Raising a lower bound a few operators at a time: 7 electrons in 5 orbitals of the radical cation of dinitrogen dioxide with its N2–N3 bond stretched to 2.55 Å

N₂O₂⁺, the radical cation of dinitrogen dioxide (SMILES O=NN=O, with its heavy atoms numbered from the left), with its N2–N3 bond stretched from 1.17 to 2.55 Å. Bond lengths in Å: O1–N2, N3–O4 1.15. We keep 7 electrons in 5 localized ROHF/6-31G orbitals of the doublet, and freeze the other 22. Filled in the mean field: 1 = sp(O1), 2 = π(O1–N2), 3 = π(N3–O4). Half filled: 4 = p(O1) − p(N2) − p(N3) + p(O4). Empty: 5 = p(O1) − p(N2) + p(N3) − p(O4).

Let a_p and b_p remove an up and a down electron from orbital p, and E_pq = a_p†a_q + b_p†b_q. Then H = Σ h_pq E_pq + ½ Σ (pq|rs) (E_pq E_rs − δ_qr E_ps) is defined by these rounded integrals, with h_pq = h_qp and (pq|rs) = (qp|rs) = (rs|pq). Any others are set to zero. That can drop small repulsion integrals, apart from their mean field, which we add to h. With that and the rounding, this H is only a model of the active space. Energies are in millihartree.
h11 = −3879, h22 = −3347, h33 = −2412, h44 = −2377, h55 = −2409, h23 = −1, h24 = −273, h25 = −269, h34 = 8, h35 = −4, h45 = −343
(11|11) = 908, (11|22) = 622, (11|33) = 115, (11|44) = 308, (11|55) = 316, (22|22) = 624, (22|33) = 134, (22|44) = 350, (22|55) = 364, (33|33) = 624, (33|44) = 350, (33|55) = 364, (44|44) = 367, (44|55) = 383, (55|55) = 404
(12|12) = 80, (14|14) = 26, (15|15) = 27, (24|24) = 88, (25|25) = 94, (34|34) = 88, (35|35) = 94, (45|45) = 212
(11|24) = 152, (11|25) = 150, (11|34) = −11, (11|35) = 9, (11|45) = 185, (22|24) = 63, (22|25) = 59, (22|34) = −15, (22|35) = 12, (22|45) = 206, (33|24) = −15, (33|25) = −12, (33|34) = 63, (33|35) = −59, (33|45) = −206, (44|24) = −18, (44|25) = −20, (44|34) = −18, (44|35) = 20, (55|24) = −22, (55|25) = −24, (55|34) = −22, (55|35) = 24
(12|14) = 45, (12|15) = 45, (14|15) = 27, (24|25) = 91, (24|34) = 3, (24|35) = −3, (25|34) = 3, (25|35) = −3, (25|45) = −6, (34|35) = −91, (35|45) = −6

E₀ is the lowest energy of this finite-basis H for N↑ = 4 up and N↓ = 3 down electrons. Write u_p = a_p†a_p and d_p = b_p†b_p for the occupations. ⟨H⟩ is linear in the moments, the expectation values of normal-ordered products, which make up the reduced density matrices (RDMs). As H is real, we can take the state to be real, so that a product and its adjoint have the same moment. Minimizing ⟨H⟩ over all values of the moments that meet a chosen set of necessary conditions is a semidefinite program, and gives a lower bound (the variational 2-RDM method, or bootstrap).

The N-representability conditions that we impose are:
- Sum rules: ⟨(N↑ − 4)X⟩ = ⟨(N↓ − 3)X⟩ = 0, where X is 1, a_p†a_q or b_p†b_q.
- Box bounds: a product of occupations has a moment between 0 and 1, and any other moment is within ±0.5.
- ⟨A†A⟩ ≥ 0 for each single operator A that is a product of one or two creators or annihilators.
- The square O†O has ⟨O†O⟩ ≥ 0 for every real combination O of the operators in a chosen basis, so that their moment matrix ⟨A†B⟩ is positive semidefinite. It has a block for each way of changing N↑ and N↓: a†a (with b†b and 1), a†b, b†a, aa, ba, bb, a†a†, a†b†, b†b†, a, b, a† and b†. Complete blocks give the P (pair), Q (hole pair) and G (particle–hole) conditions.

This H is small enough to diagonalize, so we do that first. To make a trial state, we take the main kets of the exact lowest state, and optimize and round their amplitudes. This trial state, which we don't normalize, gives an upper bound. In its kets, pq creates the singlet pair a_p†b_q† + a_q†b_p†, pp creates a_p†b_p†, and a lone p creates a_p†.
ψ = 100|11 22 33 4⟩ − 11|11 22 44 5⟩ − 11|11 22 55 4⟩ + 11|11 33 44 5⟩ − 11|11 33 55 4⟩ − 3|11 22 55 3⟩ + 3|11 24 33 5⟩ − 3|11 33 55 2⟩ − 2|11 22 34 5⟩ + 2|11 22 44 3⟩ + 2|11 33 44 2⟩ + |11 33 45 2⟩ + |22 33 44 5⟩ − |22 33 55 4⟩
Its energy is U ≈ −14399.562, and its correlation energy, counted from its first ket, is 41. The orbitals hold 2.00, 1.95, 1.95, 1.02 and 0.07 electrons, each rounded separately. By the gap we mean U minus the lower bound, and by a gain or loss a rise or fall of the lower bound. We also solve with complete blocks beforehand, and use that bound and E₀ to judge our progress and decide when to stop.

We start with the operators that come nearest to annihilating ψ, those whose ⟨A†A⟩ in ψ is under 0.2 times its average over all states with this number and spin:
Block a†a: all but the constant, u1, u2, u3, u4, a5†a1, a5†a2, a5†a3, a5†a4, d1, d2, d3, b4†b1, b4†b2, b4†b3, b5†b1, b5†b2 and b5†b3
Block a†b: all but a5†b1, a5†b2 and a5†b3
Block b†a: all but b4†a1, b4†a2, b4†a3, b4†a4, b5†a1, b5†a2, b5†a3 and b5†a4
Block aa: a5a1, a5a2, a5a3, a5a4
Block ba: b4a1, b5a1, b4a2, b5a2, b4a3, b5a3, b4a4, b5a4, b1a5, b2a5, b3a5, b4a5, b5a5
Block bb: all but b2b1, b3b1 and b3b2
Block a†b†: all but a2†b2†, a3†b3†, a5†b4† and a5†b5†
Block b†b†: all but b4†b5†
Block a: a5
Block b: b4, b5
Block a†: all but a5†
Block b†: b1†, b2†, b3†
The bound is then −15082.

At each step we look for single operators or small groups that would rule out the current minimizer, and shortlist them, mainly by cheap estimates that use ψ. We try each candidate by solving again, and keep the one that raises the bound most per operator. Those that we show or work through are picked afterwards: the winner, and a sample that favours large gains and violations. Choices are made before rounding, and ties or very near ties are broken arbitrarily. Gains, losses and computed bounds follow from the rounded gaps, so a very small gain or loss shows as zero. Moments, matrix entries, weights and other diagnostics are each rounded from unrounded values, so they can disagree in the last digits, or show as zero when small. Numbers are computed in floating point unless they are called proved. Proved bounds are rounded outwards, and the windows between them come from the printed numbers, as do percentages. By the minimizer we mean the optimal moments, taken near their analytic centre if they aren't unique.

The dual solution is a certificate: it writes ⟨H⟩ as the bound plus nonnegative terms, such as weighted squares. A term's slack is its value in ψ, so the slacks add up to the gap and show where the bound, or ψ, falls short. In a tight certificate, an operator's square can therefore have a large weight only if the operator nearly annihilates ψ. A certificate's split into squares isn't unique, so squares that we quote in different places can come from different splits. In tables, O combines the new operators, and perhaps some already in the basis, so that its square has a negative average at the minimizer.

Step 1. The gap is 682. We try 30 candidates, and show 7.
Terms with most slack, taking at most one from each block: the square of a5†b4† with weight 99 has 94; the square of a5†b5† with weight 88 has 83.
The off-diagonal moments that lower the minimizer's energy most, relative to ψ, are ⟨u1b2†b5⟩ = −0.36 (−0.01 in ψ; coefficient 300 in ⟨H⟩, counting every term with this moment), ⟨u1b2†b4⟩ = −0.36 (−0.02 in ψ; coefficient 304 in ⟨H⟩), ⟨d1a2†a5⟩ = −0.32 (−0.03 in ψ; coefficient 300 in ⟨H⟩) and ⟨d1b2†b5⟩ = −0.36 (−0.01 in ψ; coefficient 210 in ⟨H⟩).
add | O | ⟨O†O⟩ | in ψ | gain
a5†a1 | b1†b5 + 0.9 a5†a1 | −0.82 | 0.75 | 53
a5†a2 | a5†a2 + 0.6 b2†b5 − 0.6 b3†b5 | −0.91 | 0.83 | 131
a5†b2 | a5†b2 + 0.7 a3†b4 + 0.7 a3†b5 | −1.4 | 0.95 | 181
a5†b3 | a5†b3 − 0.7 a2†b4 + 0.7 a2†b5 | −1.4 | 0.95 | 184
b4†a2, b4†a3, b5†a4 | b2†a5 + b3†a5 − 0.8 b4†a2 + 0.8 b4†a3 + 0.8 b5†a4 | −3.4 | 1.5 | 99
a2†b2† | a2†b2† + 0.7 a4†b2† + 0.7 a5†b2† | −0.50 | 0.013 | 93
a5†b5† | a5†b5† − 0.7 a4†b3† + 0.7 a5†b3† | −1.4 | 0.91 | 58
We keep a5†b3.

Step 2. The gap is 498. We try 29 candidates, and show 9.
Slack in each block or other part of the certificate, leaving out any that rounds to zero: box bounds 219, single operators 17, a†a 13, a†b 242, b†a 5, a†b† 2.
Terms with most slack: the square of a5†b3 − 0.24 a3†b5 + 0.24 a3†b4 + 0.08 a4†b3 + … with weight 274 has 232; 188(0.5 + ⟨a2†b2†b5a5⟩) has 74; 182(0.5 + ⟨a2†b2†b4a5⟩) has 72.
Off the diagonal, the energy is lowered most by ⟨u1b2†b5⟩ = −0.36 (−0.01 in ψ; coefficient 300 in ⟨H⟩), ⟨u1b2†b4⟩ = −0.35 (−0.02 in ψ; coefficient 304 in ⟨H⟩), ⟨a2†b2†b5a5⟩ = −0.5 (−0.10 in ψ; coefficient 188 in ⟨H⟩) and ⟨d1b2†b5⟩ = −0.36 (−0.01 in ψ; coefficient 210 in ⟨H⟩).
The minimizer has ⟨a3†b2†b4a5⟩ = 0.5 (0.00 in ψ; coefficient −6 in ⟨H⟩) and ⟨a3†b2†b5a5⟩ = 0.5 (0.00 in ψ; coefficient −6 in ⟨H⟩). For A = b2†a5, B = b4†a3, C = b5†a3 and D = b5†a4,
⟨A†A⟩ = ⟨u5⟩ − ⟨u5d2⟩ = 0.29
⟨A†B⟩ = −⟨a3†b2†b4a5⟩ = −0.5, ⟨B†B⟩ = ⟨u3⟩ − ⟨u3d4⟩ = 0.44
⟨A†C⟩ = −⟨a3†b2†b5a5⟩ = −0.5, ⟨B†C⟩ = −⟨u3b4†b5⟩ = −0.12, ⟨C†C⟩ = ⟨u3⟩ − ⟨u3d5⟩ = 0.46
⟨A†D⟩ = −⟨a4†b2†b5a5⟩ = −0.5, ⟨B†D⟩ = −⟨a3†b5†b4a4⟩ = 0.02, ⟨C†D⟩ = ⟨a3†a4⟩ − ⟨d5a3†a4⟩ = −0.06, ⟨D†D⟩ = ⟨u4⟩ − ⟨u4d5⟩ = 0.36
So O = A + 0.6B + 0.6C + 0.6D has ⟨O†O⟩ = −1.2, against 1.0 in ψ.
Adding b4†a3, b5†a3 and b5†a4 would constrain ⟨a4†b2†b5a5⟩, ⟨a3†b2†b4a5⟩ and ⟨a3†b2†b5a5⟩, whose box-bound terms have slack 6 + 3 + 3 = 12. They gain 12, and separately they gain 3, 3 and 6.
Other candidates:
add | O | ⟨O†O⟩ | in ψ | gain
a5†a2 | a5†a2 + 0.9 b2†b5 | −0.57 | 0.77 | 120
b4†b1 | a1†a5 + 0.6 b4†b1 | −0.37 | 0.34 | 26
a5†b2 | a5†b2 + 0.7 a3†b4 + 0.7 a3†b5 | −1.4 | 0.95 | 185
b5†a1 | b1†a5 − 0.6 b5†a1 | −0.37 | 0.34 | 23
b2a2 | b2a2 + 0.8 b4a2 + 0.8 b5a2 | −1.0 | 0.93 | 117
a3†a4†, a3†a5† | a3†a4† − a3†a5† | −0.52 | 0 | 89
a2†b2† | a2†b2† + 0.8 a4†b2† + 0.7 a5†b2† | −0.51 | 0.012 | 91
a5†b5† | a5†b5† − 0.7 a4†b2† − 0.7 a5†b2† | −1.3 | 0.90 | 67
We keep a5†b2.

If a square averages to −v at the minimizer, forcing it up to zero should raise the bound by about kv²/2, where k is its stiffness. A new operator often gains more than that, since it allows other squares too. One extra solve gives the stiffness of every square: 1/k = gᵀ(∇²Φ)⁻¹g, where g is the gradient of that average with respect to the independent moments, and Φ = −μ Σ log det is the interior-point solver's barrier, summed over the blocks and scalar inequalities, at the central path's point with μ = gap/200. These estimates can be a poor guide, so we leave them out at steps where box bounds account for much of the gap, and out of a step's table, or its set of worked examples, if that has an estimate far above the gap.

Step 3. The gap is 313. We try 29 candidates, and show 7.
Slack by part: box bounds 59, single operators 21, a†a 13, a†b 217, a†b† 3.
Off the diagonal, the energy is lowered most by ⟨b2†b4⟩ = 0.16 (−0.02 in ψ; coefficient −546 in ⟨H⟩), ⟨b2†b5⟩ = 0.16 (−0.01 in ψ; coefficient −538 in ⟨H⟩), ⟨u3a4†a5⟩ = 0.29 (0.00 in ψ; coefficient −230 in ⟨H⟩) and ⟨u2a4†a5⟩ = −0.26 (0.00 in ψ; coefficient 230 in ⟨H⟩).
The minimizer has ⟨b2†b3†b5b4⟩ = 0.5 (0.00 in ψ; coefficient −12 in ⟨H⟩), ⟨u5⟩ = 0.76, ⟨d2⟩ = 0.64, ⟨d5⟩ = 0.36, ⟨d2d4⟩ = 0.13, ⟨d3d5⟩ = 0.11, ⟨u5b2†b4⟩ = 0.18 and ⟨u5b3†b5⟩ = −0.19. For O = b3†b5 − 0.8 b4†b2 + 0.3 u5,
⟨O†O⟩ = [⟨d5⟩ − ⟨d3d5⟩] + 0.64[⟨d2⟩ − ⟨d2d4⟩] + 0.09⟨u5⟩ − 1.6⟨b2†b3†b5b4⟩ + 0.6⟨u5b3†b5⟩ − 0.48⟨u5b2†b4⟩ = 0.25 + 0.33 + 0.07 − 0.80 − 0.11 − 0.09 = −0.35, against 0.63 in ψ.
Adding b4†b2 would give the enlarged matrix the lowest eigenvalue −0.31, whose eigenvector's square has stiffness 180, which suggests a gain of 9. It gains 7. The new minimizer satisfies this square mainly by moving ⟨b2†b3†b5b4⟩ from 0.5 to 0.00.
Other candidates:
add | lowest eigenvector of the enlarged matrix | eigenvalue −v | eigenvector's square in ψ | k | kv²/2 | gain
a5†a1 | 0.7 a5†a1 + 0.5 b1†b4 + 0.5 b1†b5 − 0.07 a2†a1 + … | −0.60 | 0.39 | 1400 | 252 | 51
b5†b3 | 0.7 b2†b4 − 0.6 b5†b3 − 0.2 b2†b3 + 0.2 b5†b4 + … | −0.30 | 0.30 | 180 | 8 | 7
b4†a1 | 0.8 b1†a5 − 0.5 b4†a1 − 0.1 b3†a1 − 0.1 b2†a1 + … | −0.30 | 0.26 | 1700 | 77 | 24
b5†a1 | 0.8 b1†a5 − 0.5 b5†a1 + 0.1 b3†a1 − 0.1 b2†a1 + … | −0.29 | 0.24 | 1700 | 71 | 23
a2†b2† | 0.7 a2†b2† + 0.4 a2†b4† + 0.4 a2†b5† + 0.3 a5†b2† + … | −0.30 | 0.007 | 4300 | 194 | 75
a3†b3† | 0.7 a3†b3† + 0.4 a3†b4† − 0.4 a3†b5† − 0.3 a5†b3† + … | −0.32 | 0.007 | 3500 | 179 | 90
We keep a3†b3†, which puts a pair into π(N3–O4). The new certificate has a3†b3† in the square of a3†b3† + 0.22 a4†b3† − 0.2 a5†b3† + 0.09 a4†b4† + …, with weight 477, and its cross terms with a3†b3† supply 83 of the coefficient 176 of ⟨a3†b3†b4a4⟩ in ⟨H⟩.

Step 4. The gap is 222.9. We try 30 candidates, and show 7.
Off the diagonal, the energy is lowered most by ⟨u2a4†a5⟩ = −0.32 (0.00 in ψ; coefficient 230 in ⟨H⟩), ⟨d2a4†a5⟩ = −0.18 (0.00 in ψ; coefficient 412 in ⟨H⟩), ⟨b2†b4⟩ = 0.11 (−0.02 in ψ; coefficient −546 in ⟨H⟩) and ⟨b2†b5⟩ = 0.12 (−0.01 in ψ; coefficient −538 in ⟨H⟩).
The minimizer has ⟨a1†b1†b4a5⟩ = −0.5 (−0.01 in ψ; coefficient 54 in ⟨H⟩), ⟨a1†b1†b5a5⟩ = −0.5 (−0.01 in ψ; coefficient 54 in ⟨H⟩), ⟨u1d1⟩ = 0.99, ⟨u5d4⟩ = 0.28, ⟨u5d5⟩ = 0.26 and ⟨u5b4†b5⟩ = −0.01. For O = b4a5 + b5a5 + 0.8 b1a1,
⟨O†O⟩ = ⟨u5d4⟩ + ⟨u5d5⟩ + 0.64⟨u1d1⟩ + 2⟨u5b4†b5⟩ + 1.6⟨a1†b1†b4a5⟩ + 1.6⟨a1†b1†b5a5⟩ = 0.28 + 0.26 + 0.63 − 0.02 − 0.80 − 0.80 = −0.45, against 0.66 in ψ.
Adding b1a1 gains 28.1.
Other candidates:
add | O | ⟨O†O⟩ | in ψ | gain
a5†a1 | b1†b5 + 0.7 a5†a1 | −0.52 | 0.45 | 50.8
a5†b1 | a1†b5 − 0.7 a5†b1 | −0.52 | 0.45 | 51.0
b4†a1 | b1†a5 − 0.5 b4†a1 | −0.34 | 0.23 | 24.2
a5†b4† | a1†b1† + 0.7 a5†b4† | −0.56 | 0.45 | 77.3
a5†b5† | a1†b1† + 0.7 a5†b5† | −0.55 | 0.45 | 74.2
b4†b5† | b2†b3† − 0.7 b4†b5† | −0.45 | 0.47 | 5.1
We keep a5†b4†.

Step 5. The gap is 145.6. We try 29 candidates, and show 6.
Slack by part: box bounds 33, single operators 9, a†a 12, a†b 56, a†b† 36.
Terms with most slack: the square of a3†b5 + 0.71 a3†b4 − 0.43 a5†b3 − 0.27 a2†b3 + … with weight 216 has 34; the square of a3†b3† − 0.41 a5†b4† + 0.4 a2†b4† − 0.29 a4†b5† + … with weight 384 has 33.
Off the diagonal, the energy is lowered most by ⟨d2a4†a5⟩ = −0.18 (0.00 in ψ; coefficient 412 in ⟨H⟩), ⟨b2†b4⟩ = 0.12 (−0.02 in ψ; coefficient −546 in ⟨H⟩), ⟨b2†b5⟩ = 0.10 (−0.01 in ψ; coefficient −538 in ⟨H⟩) and ⟨u2a4†a5⟩ = −0.26 (0.00 in ψ; coefficient 230 in ⟨H⟩).
The minimizer has ⟨a1†b1†b5a5⟩ = −0.5 (−0.01 in ψ; coefficient 54 in ⟨H⟩), ⟨u5⟩ = 0.57 (0.05 in ψ), ⟨u1⟩ = 0.99, ⟨d1⟩ = 1.00, ⟨d5⟩ = 0.33, ⟨u1d1⟩ = 0.99 and ⟨u5d5⟩ = 0.27. For O = a1†b1† + 0.7 a5†b5†,
⟨O†O⟩ = [1 − ⟨u1⟩ − ⟨d1⟩ + ⟨u1d1⟩] + 0.49[1 − ⟨u5⟩ − ⟨d5⟩ + ⟨u5d5⟩] + 1.4⟨a1†b1†b5a5⟩ = 0.00 + 0.18 − 0.70 = −0.52, against 0.45 in ψ.
Adding a5†b5† would give eigenvalue −0.40 and stiffness 3300, so we expect 264, except that a gain can't exceed the gap. It gains 43.2.
Other candidates:
add | eigenvector | −v | in ψ | k | kv²/2 | gain
d2 | 0.5 a4†a5 + 0.5 d2 + 0.3 b5†b4 + 0.3 a2†a5 + … | −0.089 | 0.21 | 990 | 3.9 | 4.1
b5†b1 | 0.9 a1†a5 + 0.5 b5†b1 + 0.09 b2†b1 + … | −0.27 | 0.22 | 2900 | 106 | 24.6
a5†b1 | 0.8 a1†b5 − 0.6 a5†b1 + 0.09 a4†b1 + 0.05 a2†b1 + … | −0.34 | 0.28 | 3100 | 179 | 25.8
a2†a4†, a2†a5† | 0.7 a2†a4† + 0.7 a2†a5† | −0.16 | 0 | 1300 | 17 | 12.1
a2†b2† | 0.7 a2†b2† + 0.4 a5†b2† + 0.3 a4†b2† + 0.2 a2†b5† + … | −0.25 | 0.014 | 3100 | 97 | 64.9
We keep a2†b2†, which puts a pair into π(O1–N2). To see why a2†b2† and a5†b4† go together, note that a2†b2†|11 33 44 5⟩ = −a5†b4†|11 22 33 4⟩. These kets have amplitudes 11 and 100 in ψ, so they cancel in a2†b2† + 0.11 a5†b4†. Its square averages to 0.011 in ψ, against 0.023 for a2†b2† alone. The new certificate has a2†b2† in the square of a2†b2† + 0.23 a1†b1† + 0.18 a4†b2† + 0.15 a5†b4† + 0.15 a2†b4† + …, with weight 492, and its cross terms with a2†b2† supply −147 of the coefficient −546 of ⟨b2†b4⟩ in ⟨H⟩.

Step 6. The gap is 80.7. We try 30 candidates, and show 12.
Slack by part: box bounds 33, a†a 11, a†b 21, a†b† 16.
Terms with most slack: 54(0.5 + ⟨a1†b1†b5a5⟩) has 26; the square of a3†b5 − 0.31 a5†b3 + 0.17 a3†b4 − 0.14 a4†b4 + … with weight 308 has 14; the square of a3†b3† + 0.54 a2†b2† + 0.23 a1†b1† + 0.23 a4†b4† + … with weight 334 has 11.
(a) The minimizer has ⟨a1†b1†b5a5⟩ = −0.5 (−0.01 in ψ; coefficient 54 in ⟨H⟩), ⟨d1⟩ = 1.00, ⟨d5⟩ = 0.15, ⟨u1d5⟩ = 0.14 and ⟨u5d1⟩ = 0.33. For O = a1†b5 − 0.5 a5†b1,
⟨O†O⟩ = [⟨d5⟩ − ⟨u1d5⟩] + 0.25[⟨d1⟩ − ⟨u5d1⟩] + ⟨a1†b1†b5a5⟩ = 0.01 + 0.17 − 0.50 = −0.32, against 0.23 in ψ.
Adding a5†b1 would constrain ⟨a1†b1†b5a5⟩, whose box-bound term has slack 26. It gains 25.1.
(b) The minimizer has ⟨u1⟩ = 0.94, ⟨u5⟩ = 0.33, ⟨u1d1⟩ = 0.94 and ⟨u5d5⟩ = 0.13. For O = a1†b1† + 0.5 a5†b5†,
⟨O†O⟩ = [1 − ⟨u1⟩ − ⟨d1⟩ + ⟨u1d1⟩] + 0.25[1 − ⟨u5⟩ − ⟨d5⟩ + ⟨u5d5⟩] + ⟨a1†b1†b5a5⟩ = 0.00 + 0.16 − 0.50 = −0.34, against 0.23 in ψ.
Adding a5†b5† would constrain ⟨a1†b1†b5a5⟩, whose box-bound term has slack 26. It gains 52.2.
Gains from other candidates: u1 → 0.7; a5†a1 → 25.5; a5†a3 → 0.5; b4†b3 → 7.9; b5†a1 → 24.9; b1a1, b2a2 and b3a3 → 16.9; a1†a2† and a1†a4† → 4.9; a2†a3†, a3†a4† and a3†a5† → 30.9; a2†a4† and a4†a5† → 3.8; b4†b5† → 4.5.
We keep a5†b5†.

Step 7. The gap is 28.52. We try 24 candidates, and show 9.
Slack by part: box bounds 6.0, a†a 13.9, a†b 1.6, a†b† 6.9, b†b† 0.1.
Terms with most slack: the square of a3†a4 + a3†a5 − 0.13 a2†a3 − 0.1 a4†a5 + … with weight 160 has 8; 12(0.5 − ⟨b2†b3†b5b4⟩) has 6.
The minimizer has ⟨b2†b3†b5b4⟩ = 0.5 (0.00 in ψ; coefficient −12 in ⟨H⟩), ⟨d2d3⟩ = 0.91 and ⟨d4d5⟩ = 0.02. For O = b5b4 − 0.4 b3b2,
⟨O†O⟩ = ⟨d4d5⟩ + 0.16⟨d2d3⟩ − 0.8⟨b2†b3†b5b4⟩ = 0.02 + 0.15 − 0.40 = −0.23, against 0.15 in ψ.
Adding b3b2 would give eigenvalue −0.21 and stiffness 550, so we expect 12. It gains 4.44.
Other candidates:
add | eigenvector | −v | in ψ | k | kv²/2 | gain
1 | 0.7 a3†a5 + 0.5 a3†a4 + 0.3 a4†a5 − 0.2 + … | −0.017 | 0.044 | 1900 | 0.27 | 1.07
a5†a4 | 0.6 a3†a4 + 0.5 a2†a4 + 0.5 a3†a5 + 0.2 a5†a4 + … | −0.020 | 0.054 | 3000 | 0.60 | 1.64
d3 | 0.7 a3†a5 + 0.5 a3†a4 + 0.3 a4†a5 − 0.2 d3 + … | −0.017 | 0.043 | 2100 | 0.30 | 1.07
b4†b2 | 0.9 b3†b5 − 0.4 b4†b2 − 0.1 a2†a5 − 0.1 a4†a3 + … | −0.20 | 0.16 | 850 | 17 | 5.40
b4†b3 | 0.9 b2†b5 + 0.4 b4†b3 − 0.2 a3†a5 + 0.07 b4†b5 + … | −0.22 | 0.16 | 760 | 18 | 6.16
b5†b3 | 0.9 b2†b4 − 0.4 b5†b3 − 0.2 a3†a5 − 0.07 d5 + … | −0.21 | 0.16 | 750 | 17 | 6.36
a3†a4†, a3†a5† | 0.7 a3†a4† − 0.7 a3†a5† | −0.094 | 0 | 1900 | 8.4 | 21.31
b4†b5† | 0.9 b2†b3† − 0.4 b4†b5† − 0.08 b3†b4† + 0.07 b2†b4† + … | −0.21 | 0.16 | 550 | 12 | 4.44
We keep a3†a4† and a3†a5†.

Step 8. The gap is 7.21. We try 27 candidates, and show 9.
Slack by part: box bounds 6.0, a†a 0.7, a†b 0.2, a†b† 0.2, b†b† 0.1.
Terms with most slack: 12(0.5 − ⟨b2†b3†b5b4⟩) has 6.0.
The minimizer has ⟨u3a2†a5⟩ = −0.035 (−0.025 in ψ; coefficient −24 in ⟨H⟩) and ⟨u5⟩ = 0.060 (0.050 in ψ). For A = a2†a3† and B = a3†a5†,
⟨A†A⟩ = 1 − ⟨u2⟩ − ⟨u3⟩ + ⟨u2u3⟩ = 0
⟨A†B⟩ = ⟨a2†a5⟩ − ⟨u3a2†a5⟩ = 0.010, ⟨B†B⟩ = 1 − ⟨u3⟩ − ⟨u5⟩ + ⟨u3u5⟩ = 0
So O = A − B has ⟨O†O⟩ = −0.020, against 0 in ψ.
Adding a2†a3† gains 0.12.
Other candidates:
add | O | ⟨O†O⟩ | in ψ | gain
b4†b3 | b2†b5 + 0.4 b4†b3 | −0.23 | 0.17 | 5.09
b4†b2 | b3†b5 − 0.4 b4†b2 | −0.23 | 0.17 | 5.09
b5†b2 | b3†b4 + 0.4 b5†b2 | −0.23 | 0.17 | 4.87
b3b2 | b5b4 − 0.4 b3b2 | −0.25 | 0.15 | 4.59
a2†a4† | a2†a4† − a3†a4† | −0.015 | 0 | 0.10
a2†a4†, a4†a5† | a4†a5† + 0.9 a2†a4† − 0.9 a3†a4† | −0.049 | 0 | 0.31
a2†a5† | a2†a5† + a3†a5† | −0.016 | 0 | 0.10
b4†b5† | b2†b3† − 0.4 b4†b5† | −0.25 | 0.15 | 4.60
We keep b4†b3. Note that a3†a5|11 22 44 5⟩ = −b4†b3|11 22 33 4⟩. These kets have amplitudes −11 and 100 in ψ, so they cancel in a3†a5 − 0.11 b4†b3. Its square averages to 0.012 in ψ, against 0.023 for a3†a5 alone. The new certificate has b4†b3 in the square of a3†a5 − 0.85 b2†b5 + 0.25 b2†b4 − 0.2 b4†b3 + …, with weight 35, and its cross terms with b4†b3 supply all of the coefficient −12 of ⟨b2†b3†b5b4⟩ in ⟨H⟩.

Step 9. The gap is 2.121. We try 29 candidates, and show 12.
Slack by part: a†a 1.53, a†b 0.22, a†b† 0.26, b†b† 0.11.
Terms with most slack: the square of a3†a5 − 0.87 b2†b5 + 0.27 b2†b4 − 0.23 b4†b5 + … with weight 35 has 1.1.
(a) The minimizer has ⟨b2†b3†b5b4⟩ = 0.12 (0.00 in ψ; coefficient −12 in ⟨H⟩) and ⟨u3u5⟩ = 0.040 (0.026 in ψ). For A = a3†a5, B = b2†b4, C = b5†b3 and D = b4†b3,
⟨A†A⟩ = ⟨u5⟩ − ⟨u3u5⟩ = 0.0222
⟨A†B⟩ = ⟨a3†b4†b2a5⟩ = −0.0012, ⟨B†B⟩ = ⟨d4⟩ − ⟨d2d4⟩ = 0.030
⟨A†C⟩ = ⟨a3†b3†b5a5⟩ = −0.102, ⟨B†C⟩ = ⟨b2†b3†b5b4⟩ = 0.121, ⟨C†C⟩ = ⟨d3⟩ − ⟨d3d5⟩ = 0.96
⟨A†D⟩ = ⟨a3†b3†b4a5⟩ = 0.096, ⟨B†D⟩ = 0, ⟨C†D⟩ = −⟨d3b4†b5⟩ = −0.01, ⟨D†D⟩ = ⟨d3⟩ − ⟨d3d4⟩ = 0.96
So O = A − 0.6B + 0.2C − 0.1D has ⟨O†O⟩ = −0.0062, against 0.014 in ψ.
Adding b5†b3 would give eigenvalue −0.0088 and stiffness 4900, so we expect 0.19. It gains 0.504.
(b) The minimizer has ⟨a3†a5⟩ = 0.023 (0.017 in ψ; coefficient −8 in ⟨H⟩) and ⟨u5⟩ = 0.062 (0.050 in ψ). For A = a3†a4† and B = a4†a5†,
⟨A†A⟩ = 1 − ⟨u3⟩ − ⟨u4⟩ + ⟨u3u4⟩ = 0
⟨A†B⟩ = ⟨a3†a5⟩ − ⟨u4a3†a5⟩ = 0.010, ⟨B†B⟩ = 1 − ⟨u4⟩ − ⟨u5⟩ + ⟨u4u5⟩ = 0
So O = A − B has ⟨O†O⟩ = −0.020, against 0 in ψ.
Adding a4†a5† would give eigenvalue −0.010 and stiffness 1200, so we expect 0.060. It gains 0.120.
Gains from other candidates: u2 → 0.033; a5†a2 and b5†b3 → 0.777; a5†a3, b4†b2 and b5†b2 → 0.861; d2 → 0.017; b5†b2 → 0.084; b3b2 → 0.079; a2†a3† and a2†a5† → 0.240; a2†a4† and a4†a5† → 0.274; a2†a5† → 0.075; b4†b5† → 0.105.
We keep b5†b3. Note that a3†a5|11 22 55 4⟩ = b5†b3|11 22 33 4⟩. These kets have amplitudes −11 and 100 in ψ, so they cancel in a3†a5 + 0.11 b5†b3. Its square averages to 0.012 in ψ, against 0.023 for a3†a5 alone. The new certificate has b5†b3 in the square of a3†a5 − 0.35 b2†b5 − 0.12 b4†b3 + 0.11 b5†b3 − 0.07 a2†a5 + …, with weight 127, and its cross terms with b5†b3 supply −1.9 of the coefficient −6 of ⟨a2†b3†b5a5⟩ in ⟨H⟩.

Step 10. The gap is 1.617. We try 25 candidates.
As a check, we then solve for each operator not yet in block a†a, with these gains: the constant → 0.207; u1 → 0.170; u2 → 0.326; u3 → 0.203; u4 → 0.073; a5†a1 → 0.001; a5†a2 → 0.273; a5†a3 → 0.037; a5†a4 → 0.046; d1 → 0.207; d2 → 0.213; d3 → 0.202; b4†b1 → 0.021; b4†b2 → 0.097; b5†b1 → 0.032; b5†b2 → 0.047.
And for each not yet in block bb: b2b1 → 0.000; b3b1 → 0.000; b3b2 → 0.183.
And for each not yet in block a†a†: a1†a2† → 0.000; a1†a3† → 0.000; a1†a4† → 0.000; a1†a5† → 0.000; a2†a3† → 0.062; a2†a4† → 0.050; a2†a5† → 0.033; a4†a5† → 0.123.
And for each not yet in block b†b†: b4†b5† → 0.220.
The same check in block a†b gives only gains that round to zero.
The best of these is also the best of our candidates. We keep u2, which counts the up electrons in π(O1–N2).

Steps 11 to 13, showing only what we keep:
step | gap | add | O | ⟨O†O⟩ | in ψ | gain
11 | 1.291 | b4†b5† | b3†b4† − b3†b5† − 0.9 b2†b4† − 0.9 b2†b5† + 0.1 b4†b5† | −0.017 | 0.0048 | 0.257
12 | 1.034 | a5†a2 | b2†b4 + 0.7 b2†b5 − 0.6 b3†b5 + 0.2 a5†a2 + 0.04 u2 − 0.04 b5†b3 | −0.0032 | 0.0067 | 0.253
13 | 0.781 | a5†a3 | b3†b5 − 0.9 b2†b4 − 0.9 b2†b5 − 0.9 b3†b4 − 0.2 a5†a2 + 0.2 a5†a3 | −0.0039 | 0.0021 | 0.094

With 14 operators added, the bound is −14400.249 and the gap is 0.687. We stop here, because little is left to gain in this way.

To judge what completing one block would gain, we can add up kv²/2 over the negative eigenvectors that it would have at the last minimizer:
block | lowest eigenvalue | Σ kv²/2 | gain
a†a | −0.0090 | 0.076 | 0.249
a†b | −0.000023 | <0.001 | 0.000
b†a | 0 | 0 | 0.000
aa | 0.027 | 0 | 0.000
ba | 0.0018 | 0 | 0.000
bb | 0 | 0 | 0.000
a†a† | −0.0073 | 0.065 | 0.163
Completing every block, which gives all of P, Q and G, would leave a gap of 0.410. Adding the T1 and T2 conditions as well, ⟨O†O + OO†⟩ ≥ 0 for every cubic O, would leave 0.321.

A cheaper search takes the candidate with the highest score per operator at each step, without trying the others. Let −v be the lowest eigenvalue that the candidate's block would have at the minimizer, and s the average in ψ of that eigenvector's square. From the same start, each score picks up to 13 operators, and stops sooner if it finds no candidate that fits. These are its picks, and the gap after each:
By the violation v: a5†b5† → 624; a5†b4† → 586; a3†b3† → 268.0; a2†b2† → 28.82; b4†b3 → 22.56; a2†a4† and a4†a5† → 14.83; a2†a5† → 7.01; u1 and u3 → 3.15; a2†a3† → 2.956; b4†b5† → 2.591; b5†b3 → 1.952.
By the relative violation v/(v + s): a2†b2† → 589; a3†b3† → 482; a5†b5† → 232.0; a5†b4† → 28.82; b4†b3 → 22.56; a1†a2† and a1†a3† → 22.56; a1†a4† → 14.04; a1†a5† → 13.96; a5†b1 → 13.96; a5†b2 → 13.86; b5†b3 → 11.17; u2 → 9.79.
By their product v²/(v + s): a5†b5† → 624; a5†b4† → 586; a3†b3† → 268.0; a2†b2† → 28.82; b4†b3 → 22.56; a2†a4† and a4†a5† → 14.83; a2†a5† → 7.01; u1 and u3 → 3.15; a2†a3† → 2.956; a3†a4† → 1.829; a5†b2 → 1.764.
The search above left 0.781 after 13 operators.

The sum-of-squares certificate for the conditions that we chose, rounded to rational numbers and verified in exact arithmetic, proves E₀ ≥ −14400.250. These are some of its main squares:
weight | operator | slack
804 | a2†b2† + 0.11 a4†b4† + 0.1 a5†b4† + 0.1 a4†b5† + … | 0.02
735 | a3†b3† + 0.13 a4†b4† − 0.11 a4†b5† + 0.11 a4†b3† + … | 0.02
215 | a3†b5 + 0.66 a3†b4 + 0.25 a2†b5 + 0.24 a3†b3 + … | 0.04
128 | b3†b5† − 0.95 b3†b4† − 0.05 b2†b5† − 0.03 b2†b3† + … | 0.01
127 | b2†b5† + 0.94 b2†b4† − 0.05 b3†b4† − 0.03 b2†b3† + … | 0.02
114 | a3†a5 − 0.28 b2†b5 − 0.23 b2†b4 + 0.14 d5 + … | 0.12
Since a3†b5 puts an electron into the nearly full π(N3–O4), it nearly annihilates ψ, and its square averages to only 0.011 there.

With the trial state, we have proved −14400.250 ≤ E₀ ≤ −14399.561, a window of 0.689, or 1.7% of ψ's correlation energy. Our earlier diagonalization gave E₀ ≈ −14399.883, so the lower bound is off by 0.367 and the upper by 0.322.